Quantum energy of scalar vibrations on the medial trellis lattice with two types of bond at T = 1/4

The infinite medial trellis lattice has sites A to E in each cell (r₁,r₂). With a bare letter meaning cell 0, the bonds of type 1 are the translates of A–B, A–B(1,0), B–C, B–C(−1,0), D–E and D–E(−1,0); those of type 2 are the translates of A–D(1,−1), A–E(0,−1), C–D and C–E. Each site has one displacement u, with mass 1 and a pinning energy (1/2)u². Bonds have energy ½κ(u − u′)², with κ = 2 on type 1 and 1 on type 2. With ħ and Boltzmann's constant 1, bound W, the excess of the quantum over the classical mean energy per mode.

Bounds are rounded outwards (lower ones down, upper ones up), and the gaps between them come from the printed numbers.

W is the mean of g = T(y coth y − 1), y = 2√x, over the eigenvalues x = ω² of D, the matrix of force constants. As a sum of 2Tx/(x + ν²) over Matsubara frequencies ν, g(x) has derivatives of alternating sign. The absolute entries of D map the site weights (2, 3, 2, 1, 1) to (28, 43, 28, 15, 15), at most 15 times as much, so x ≤ 15, and pinning gives x ≥ 1.

Summing the squares in a row of Dᵏ gives the diagonal of D²ᵏ.
At A and C, D²: 7² + 2×2² + 2×1² = 59; D⁴: 59² + 2×32² + 2×12² + 8² + 4×4² + 2×2² + 2×1² = 5955.
At B, D²: 9² + 4×2² = 97; D⁴: 97² + 4×32² + 2×8² + 8×2² = 13665; D⁶: 1129² + 4×438² + 2×200² + 4×42² + 4×38² + 4×16² + 6×4² + 4×2² = 2135985.
At D and E, D²: 7² + 2×2² + 2×1² = 59; D⁴: 59² + 2×27² + 2×12² + 2×4² + 6×2² = 5283.

For k = 0, 1, …, the moments mₖ = ⟨xᵏ⟩ begin 1, 37/5, 333/5, 3349/5, 36141/5, 409677/5, 4815909/5, 58209573/5. The means of (15 − x)xᵏ begin 38/5, 222/5, 1646/5, 14094/5, 132438/5, 1329246/5. Those of (x − 1)xᵏ begin 32/5, 296/5, 3016/5, 32792/5, 373536/5, 4406232/5, and with both factors 184/5, 1424/5, 12448/5, 118344/5.

A Gauss, Radau or Lobatto rule replaces the spectrum by a few weighted nodes with the same moments up to order K, fixing none, one or both ends of x's range as nodes. The others are the roots of a polynomial that is orthogonal under the weight which vanishes at those ends. The rule integrates a Hermite interpolant of g, whose remainder has one sign, so rules with a node at 1 give lower bounds and the others upper bounds.
K = 1: Lobatto gives (19/35) g(1) + (16/35) g(15) ≈ 0.1458 + 0.7710, so W ≥ 0.916.
   Gauss gives g(37/5), so W ≤ 1.111.
K = 2: Radau gives (37/165) g(1) + (128/165) g(37/4) ≈ 0.060 + 0.986, so W ≥ 1.046.
   Radau gives (361/435) g(111/19) + (74/435) g(15) ≈ 0.796 + 0.287, so W ≤ 1.083.
K = 3: Lobatto gives (829/5425) g(1) + 0.7521 g(178/23) + (556/5845) g(15) ≈ 0.041 + 0.858 + 0.160, so W ≥ 1.059.
   Gauss, from the roots of 37x² − 553x + 1628, gives 0.5106 g(4.031) + 0.48940 g(10.915) ≈ 0.3853 + 0.6861, so W ≤ 1.072.
K = 4: Radau, from the roots of 139x² − 2447x + 9534, gives 0.09460 g(1) + 0.56407 g(5.8209) + 0.34133 g(11.783) ≈ 0.0254 + 0.5395 + 0.5005, so W ≥ 1.0654.
   Radau, from the roots of 829x² − 10635x + 26222, gives 0.38604 g(3.330) + 0.5625865 g(9.498680) + 0.051377 g(15) ≈ 0.25619 + 0.72630 + 0.08665, so W ≤ 1.0692.
K = 5: Lobatto, from the roots of 4104x² − 63271x + 212018, gives 0.07156 g(1) + 0.4603 g(4.923) + 0.43484 g(10.494) + 0.03327 g(15) ≈ 0.0192 + 0.3957 + 0.5956 + 0.0561, so W ≥ 1.0666.
   Gauss, from the roots of 3418x³ − 78031x² + 510453x − 869864, gives 0.2655 g(2.659) + 0.512884 g(7.63513) + 0.22162 g(12.535) ≈ 0.15073 + 0.58040 + 0.33692, so W ≤ 1.0681.
K = 6: Radau, from the roots of 54253x³ − 1382823x² + 10641844x − 23701751, gives 0.04931 g(1) + 0.332684 g(3.90561) + 0.453093 g(8.64752) + 0.164915 g(12.9353) ≈ 0.013247 + 0.245807 + 0.552935 + 0.255336, so W ≥ 1.06732.
   Radau, from the roots of 382853x³ − 7879959x² + 46138983x − 70220313, gives 0.21573 g(2.3723) + 0.46058 g(6.7415) + 0.30356 g(11.468) + 0.020126 g(15) ≈ 0.11291 + 0.48283 + 0.43811 + 0.03394, so W ≤ 1.06779.

Gaps are relative to the last row's midpoint, W ≈ 1.07, and some odd K are skipped.
K | W ≥ | W ≤ | gap/W
6 | 1.06732 | 1.06779 | 0.044%
7 | 1.06745 | 1.06763 | 0.017%
8 | 1.067529 | 1.067592 | 0.0059%
10 | 1.0675557 | 1.0675637 | 0.00075%
12 | 1.0675589 | 1.0675601 | 0.00011%
13 | 1.06755926 | 1.06755968 | 3.9×10⁻⁵%
These rules and 20 exact moments took 0.1 s. The Wigner–Kirkwood series begins 37/15 − 148/25 + 107168/4725 − 110144/1125 ≈ −78.68, with growing terms. At K = 8, knowing only x ≤ 30 gives W ≤ 1.067610, and having no ceiling W ≤ 1.067626, which multiply the gap by 1.3 and 1.5. A floor of 0 in place of 1 gives W ≥ 1.067471, which multiplies it by 1.9.

Taking diagonal elements on A alone, with moments 1, 7, 59, 565, 5955, 67437, …, bounds its kinetic energy per coordinate: 0.64303888 ≤ ⟨p²/2m⟩ ≤ 0.64303908, where classically it is 1/8.